Order of two Bloch levels at Y in an orthorhombic lattice with space group Pmc2₁

A particle in the infinite continuum has H = −∇² + V, with

V = C₁ − 1.5 C₂ + 0.6 C₃ + 1.5 C₄
C₁ = cos x
C₂ = cos x cos y
C₃ = sin y cos z
C₄ = cos x sin y sin z

The coordinates are the phases bᵢ·r of the cell's reciprocal basis, so ∇² = ∂x² + 1.5∂y² + 2∂z², with energies in units of ħ²b₁²/2m. Reciprocal vectors G = (h, j, l) have integer entries, and |G|² = h² + 1.5j² + 2l².

At Bloch vector k = (0, 1/2, 0), sector A is even under (x, y, z) → (−x, y, z) and (x, −y, z + π). Sector B is even under (−x, y, z), and odd under (−x, −y, z + π). Bound their lowest levels, E_A and E_B, and Δ = E_B − E_A.

Bounds are rounded outwards (lower ones down, upper ones up). Percentages, and bounds on Δ for this V, come from the printed numbers.

Term by term V ≥ −(1×1 + 1.5×1 + 0.6×1 + 1.5×1) = −4.6, and subdividing the cell proves V ≥ v = −3.21.

Sector A has symmetrized waves of kinetic energy 0.375, 1.375, 2.375, …, of which 18 are needed.

function | kinetic energy t | mean square
f₁ = cos(y/2) | 0.375 | 1/2
f₂ = cos x cos(y/2) | 1.375 | 1/4
f₃ = sin(y/2) sin z | 2.375 | 1/4
f₄ = sin(y/2) cos z | 2.375 | 1/4
f₅ = cos x sin(y/2) sin z | 3.375 | 1/8
f₆ = cos x sin(y/2) cos z | 3.375 | 1/8
f₇ = cos(3y/2) | 3.375 | 1/2
f₈ = cos 2x cos(y/2) | 4.375 | 1/4
f₉ = cos x cos(3y/2) | 4.375 | 1/4
f₁₀ = sin(3y/2) cos z | 5.375 | 1/4
f₁₁ = cos 2x sin(y/2) sin z | 6.375 | 1/8
f₁₂ = cos x sin(3y/2) sin z | 6.375 | 1/8
f₁₃ = cos 2x cos(3y/2) | 7.375 | 1/4
f₁₄ = cos(5y/2) | 9.375 | 1/2
f₁₅ = sin(5y/2) sin z | 11.375 | 1/4
f₁₆ = cos x sin(5y/2) cos z | 12.375 | 1/8
f₁₇ = cos 2x cos(5y/2) | 13.375 | 1/4
f₁₈ = cos 2x sin(5y/2) sin z | 15.375 | 1/8

C₁f₁ = f₂
C₂f₁ = (1/2) f₂ + (1/2) f₉
C₃f₁ = (1/2) f₄ + (1/2) f₁₀
C₄f₁ = (1/2) f₅ + (1/2) f₁₂
Vf₁ = 0.25 f₂ + 0.3 f₄ + 0.75 f₅ − 0.75 f₉ + 0.3 f₁₀ + 0.75 f₁₂
C₁f₉ = (1/2) f₇ + (1/2) f₁₃
C₂f₉ = (1/4) f₁ + (1/4) f₈ + (1/4) f₁₄ + (1/4) f₁₇
C₃f₉ = −(1/2) f₆ + (1/2) f₁₆
C₄f₉ = −(1/4) f₃ − (1/4) f₁₁ + (1/4) f₁₅ + (1/4) f₁₈
Vf₉ = −0.375 f₁ − 0.375 f₃ − 0.3 f₆ + 0.5 f₇ − 0.375 f₈ − 0.375 f₁₁ + 0.5 f₁₃ − 0.375 f₁₄ + 0.375 f₁₅ + 0.3 f₁₆ − 0.375 f₁₇ + 0.375 f₁₈

So f₁ has energy θ = 0.375, and squared couplings (after normalization) w₂ = 0.25²/2 = 0.03125, w₄ = 0.3²/2 = 0.045, w₅ = 0.75²/4 = 0.140625, w₉ = 0.75²/2 = 0.28125, w₁₀ = 0.3²/2 = 0.045 and w₁₂ = 0.75²/4 = 0.140625. Orthogonal to f₁ and f₉, H ≥ t + v ≥ 1.375 − 3.21 = −1.835. So E = −1.86 is a lower bound if the Schur complement of H − E on f₁ and f₉ is nonnegative. Each other function lowers that by at most the product of its couplings over t + v − E, which leaves 1/2 × [[a, b], [b, c]], with
a = 2.235 − 0.03125/0.025 − 0.045/1.025 − 0.140625/2.025 − 0.045/4.025 − 0.140625/5.025 ≥ 0.832
c = 3.1175 − 0.0703125/1.025 − 0.2725/2.025 − 0.0703125/3.025 − (9/256)/5.025 − 0.125/6.025 − 0.140625/8.025 − 0.0703125/10.025 − 0.0225/11.025 − 0.0703125/12.025 − (9/256)/14.025 ≥ 2.828
b = −0.375
As a > 0 and ac ≥ b², E_A ≥ −1.86. From above, f₁ + u f₉ has energy (0.375 − 0.75 u + 2.1875 u²)/(1 + 0.5 u²), and u = 0.18 gives E_A ≤ 0.31.

Sector B starts at t = 0.375, 1.375, 2.375, …, of which 16 are needed.

function | t | mean square
g₁ = sin(y/2) | 0.375 | 1/2
g₂ = cos x sin(y/2) | 1.375 | 1/4
g₃ = cos(y/2) cos z | 2.375 | 1/4
g₄ = cos(y/2) sin z | 2.375 | 1/4
g₅ = cos x cos(y/2) cos z | 3.375 | 1/8
g₆ = cos x cos(y/2) sin z | 3.375 | 1/8
g₇ = sin(3y/2) | 3.375 | 1/2
g₈ = cos 2x sin(y/2) | 4.375 | 1/4
g₉ = cos x sin(3y/2) | 4.375 | 1/4
g₁₀ = cos(3y/2) cos z | 5.375 | 1/4
g₁₁ = cos(3y/2) sin z | 5.375 | 1/4
g₁₂ = cos 2x cos(y/2) sin z | 6.375 | 1/8
g₁₃ = cos x cos(3y/2) cos z | 6.375 | 1/8
g₁₄ = cos x cos(3y/2) sin z | 6.375 | 1/8
g₁₅ = cos 2x sin(3y/2) | 7.375 | 1/4
g₁₆ = cos 2x cos(3y/2) sin z | 9.375 | 1/8

C₁g₁ = g₂
C₂g₁ = −(1/2) g₂ + (1/2) g₉
C₃g₁ = (1/2) g₃ − (1/2) g₁₀
C₄g₁ = (1/2) g₆ − (1/2) g₁₄
Vg₁ = 1.75 g₂ + 0.3 g₃ + 0.75 g₆ − 0.75 g₉ − 0.3 g₁₀ − 0.75 g₁₄
C₁g₂ = (1/2) g₁ + (1/2) g₈
C₂g₂ = −(1/4) g₁ + (1/4) g₇ − (1/4) g₈ + (1/4) g₁₅
C₃g₂ = (1/2) g₅ − (1/2) g₁₃
C₄g₂ = (1/4) g₄ − (1/4) g₁₁ + (1/4) g₁₂ − (1/4) g₁₆
Vg₂ = 0.875 g₁ + 0.375 g₄ + 0.3 g₅ − 0.375 g₇ + 0.875 g₈ − 0.375 g₁₁ + 0.375 g₁₂ − 0.3 g₁₃ − 0.375 g₁₅ − 0.375 g₁₆

Here θ = 0.375, and w₂ = 1.75²/2 = 1.53125, w₃ = 0.3²/2 = 0.045, w₆ = 0.75²/4 = 0.140625, w₉ = 0.75²/2 = 0.28125, w₁₀ = 0.3²/2 = 0.045 and w₁₄ = 0.75²/4 = 0.140625. Keeping g₁ and g₂, with E = −1.15 below 2.375 − 3.21:
a = 1.525 − 0.045/0.315 − 0.140625/1.315 − 0.28125/2.315 − 0.045/3.315 − 0.140625/4.315 ≥ 1.107
c = 1.2625 − 0.0703125/0.315 − 0.163125/1.315 − 0.3828125/2.315 − 0.0703125/3.315 − (369/6400)/4.315 − 0.0703125/5.315 − (9/256)/7.315 ≥ 0.697
b = 0.875
As a > 0 and ac ≥ b², E_B ≥ −1.15. From above, g₁ + u g₂ has energy (0.375 + 1.75 u + 0.6875 u²)/(1 + 0.5 u²), and u = −0.95 gives E_B ≤ −0.45.

So far −1.46 ≤ Δ ≤ 1.41, which leaves the order open. Now let P project on a sector's n functions of least kinetic energy, listed above or not. Ritz's upper bound ignores the rest. Schur's lower bound keeps the couplings to them, but lowers V to −3.21 among them. Aronszajn's lowers W = V + 3.21 ≥ 0 to WP(PWP)⁻¹PW, and also bounds the second level, which Temple's inequality needs.

sector | n | Ritz (upper) | Schur | Aronszajn | Temple | (upper − best lower)/splitting | time
A | 1 | 0.38 | −1.86 | −1.84 | no bound | 281% | 3 ms
A | 4 | 0.33 | −0.66 | −0.31 | no bound | 81% | 4 ms
A | 9 | 0.132 | 0.054 | 0.061 | −0.219 | 9.0% | 5 ms
A | 24 | 0.0965 | 0.0915 | 0.0918 | 0.0467 | 0.59% | 5 ms
A | 58 | 0.092596 | 0.092558 | 0.092559 | 0.091832 | 0.0047% | 10 ms
A | 133 | 0.09256335 | 0.09256328 | 0.09256328 | 0.09256089 | 8.9×10⁻⁶% | 33 ms
B | 1 | 0.38 | −2.43 | −2.01 | no bound | 302% | 4 ms
B | 4 | −0.48 | −0.96 | −0.87 | −2.07 | 49% | 4 ms
B | 9 | −0.635 | −0.737 | −0.727 | −0.813 | 12% | 5 ms
B | 24 | −0.6961 | −0.6989 | −0.6988 | −0.7078 | 0.34% | 6 ms
B | 58 | −0.698255 | −0.698300 | −0.698299 | −0.698605 | 0.0056% | 11 ms
B | 133 | −0.69829370 | −0.69829377 | −0.69829377 | −0.69829460 | 8.9×10⁻⁶% | 35 ms

Hence −0.79085712 ≤ Δ ≤ −0.79085698, and B is lower. Among all the levels at this k (uncertified), E_A is band 2 and E_B is band 1.

First-order perturbation theory gives Δ = 0, missing the splitting. Second order gives 0.375 − 0.03125/1 − 0.045/2 − 0.140625/3 − 0.28125/4 − 0.045/5 − 0.140625/6 ≈ 0.172 for A, which is provably too high, by about 10% of |Δ|. For B it gives 0.375 − 1.53125/1 − 0.045/2 − 0.140625/3 − 0.28125/4 − 0.045/5 − 0.140625/6 ≈ −1.328, which is provably too low, by about 80% of |Δ|.

By Hellmann–Feynman, ⟨C⟩ is a level's slope in that term's amplitude. Every term has mean 0 in f₁ and g₁. The means in the converged states are uncertified, and the last column is proved.

term | mean in state A | in state B | Δ without the term
C₁ | −0.43 | −0.74 | [−0.000001, 0.000001]
C₂ | −0.01 | 0.46 | [−0.000001, 0.000001]
C₃ | −0.14 | −0.07 | [−0.814, −0.813]
C₄ | −0.17 | −0.10 | [−0.840, −0.839]